⁴³Sc in the f7/2–p3/2–p1/2–f5/2 shell model with pairing and quadrupole forces, spin 5/2

⁴³Sc is modelled as one proton and two neutrons outside an inert ⁴⁰Ca core, in the finite basis of the orbits 0f7/2, 1p3/2, 1p1/2 and 0f5/2 at ε = 0, 2.1, 4 and 6.5 MeV. They interact only through isovector pairing of time-reversed states, with G = 0.4 MeV (so that a J = 0 pair in one orbit gains (j + ½)G), and the force −0.06 MeV·(r₁r₂/b²)² P₂(cos θ₁₂) between distinct nucleons, for oscillator orbitals of length b. Bound E, the lowest of the 89 levels with spin I = 5/2.

After allowing for any numerical error, bounds are rounded outwards (lower ones down, upper ones up). Gaps come from the printed numbers, and each set of other percentages is rounded to sum to 100%, counting any unlisted rest.

Some diagonal elements of the interaction V, in MeV:
f7/2–f7/2, J = 0…7: −1.89, −0.23, −0.14, −0.01, 0.10, 0.15, 0.10, −0.14
f7/2–p3/2, J = 2…5: −0.17, 0.03, 0.24, −0.30 (T = 0) and −0.18, 0.09, 0.06, 0.14 (T = 1)
p3/2–p3/2, J = 0…3: −1.04, −0.05, 0.15, −0.05
Between J = 0 pairs in f7/2, p3/2, p1/2, f5/2, V ≈ [−1.89, −1.44, −0.80, −1.43; −1.44, −1.04, −0.91, −1.04; −0.80, −0.91, −0.40, −0.98; −1.43, −1.04, −0.98, −1.48].

Average over all determinants of protons (f7/2)¹, neutrons (f7/2)². Pair counts times means of the unrounded V, isospin 0 then 1, are (9/8)·(−0.032) + 1.875·(−0.016) for f7/2–f7/2. With Σε = 0, this centroid, taken without regard to spin, is −0.07.

H is the sum over 3 pairs of V + (ε₁ + ε₂)/2, whose lowest eigenvalues, with their (J, T), are at least −3.098 (0, 1), −0.270 (1, 0), −0.171 (2, 1) and −0.136 (7, 0). So E ≥ 3·(−3.098) ≥ −9.30.

Minimizing ⟨H⟩ over two-body density matrices that obey necessary conditions gives a lower bound. Coupled to good angular momentum, the matrix has 195 entries, with ⟨I²⟩ = 35/4 (which fixes the spin only on average) and ⟨T²⟩ ≥ 3/4. D, Q and G require ⟨O†O⟩ ≥ 0 for O = aa, a†a† and a†a, and T1 and T2 require ⟨O†O + OO†⟩ ≥ 0 for a†a†a† and a†a†a, in blocks labelled by the rank and isospin of O. Where a row's optimum clearly violates a block not yet imposed, one is named.
conditions | blocks, largest size | E ≥ | gap | violated eigenvalue | time
D | 14, 8 | −6.69 | 138% | G(1, 0): −0.054 | 90 ms
DQ | 28, 8 | −6.69 | 138% | G(1, 0): −0.054 | 0.2 s
DG | 30, 13 | −4.46 | 91% | T2(9/2, 1/2): −0.023 | 0.4 s
DQG | 44, 13 | −4.46 | 91% | T2(9/2, 1/2): −0.023 | 0.5 s
+T1 | 63, 61 | −4.46 | 91% | T2(9/2, 1/2): −0.023 | 4 s
+T2 | 84, 183 | −4.15 | 84% | – | 55 s
From above, diagonalization (356 states, 70 ms) gives −0.22. So −4.15 ≤ E ≤ −0.22 MeV, with the lower bound from the +T2 row, whose own certificate isn't printed. Gaps to that upper bound are shares of 4.68 MeV, the depth of V's lowest eigenvalue.

In the trial state, the DQG certificate's squares make up its gap of 4.24 MeV (G 81%, D 19%). Of its 16 G blocks, these matter most. Listed, from unrounded values, are the lowest eigenvalue at the DQ optimum, the MeV lost if the block is dropped, its squares' value in the trial state, and the main transitions in its leading square.
block | eigenvalue | loss | value | transitions
(7, 0) | −0.04 | 0.084 | 1.12 | 100% f7/2→f7/2
(5, 0) | −0.05 | 0.068 | 1.33 | 75% f5/2→f5/2, 21% f5/2→f7/2
(3, 0) | −0.05 | 0.054 | 0.45 | 49% f5/2→f7/2, 12% p3/2→f7/2, 9% f7/2→f7/2
(2, 0) | −0.05 | 0.020 | 0.13 | 34% f5/2→f7/2, 29% p3/2→f7/2, 20% f5/2→p3/2
(4, 0) | −0.05 | 0.016 | 0.34 | 66% f5/2→f7/2, 17% p1/2→f7/2, 11% p3/2→f7/2
(6, 0) | −0.01 | 0.0051 | 0.07 | 97% f5/2→f7/2

The orbits' occupations (uncertified), and the number of pairs in the fullest J = 0 isotriplet:
optimum | f7/2 | p3/2 | p1/2 | f5/2 | pairs
DQ | 2.35 | 0.43 | 0.10 | 0.12 | 2.13
DQG | 2.62 | 0.29 | 0.04 | 0.05 | 1.58
+T1 | 2.62 | 0.29 | 0.04 | 0.05 | 1.58
+T2 | 2.67 | 0.25 | 0.04 | 0.04 | 1.51
diagonalization | 2.97 | 0.03 | <0.001 | 0.001 | <0.001

The lowest level of each of these spins, with the same H, has these two lower bounds and upper bound:
I | DQG | +T2 | E ≤
1/2 | −4.48 | −4.32 | −0.05
3/2 | −4.47 | −4.27 | −0.92
5/2 | −4.46 | −4.15 | −0.22
7/2 | −4.42 | −3.95 | −2.96
9/2 | −4.33 | −3.64 | −0.37
11/2 | −3.93 | −3.23 | −0.25
13/2 | −3.25 | −2.72 | −0.04
These figures can't order I = 1/2, 3/2, 5/2, 9/2 or 11/2 against I = 7/2. Above the I = 7/2 level, I = 13/2 lies at 0.24 to 3.91 MeV. A mixture of the I = 3/2 and 7/2 trial states has the same ⟨I²⟩ as I = 5/2 and an energy of at most −1.77, so no further positivity condition could lift that spin's bound above that energy.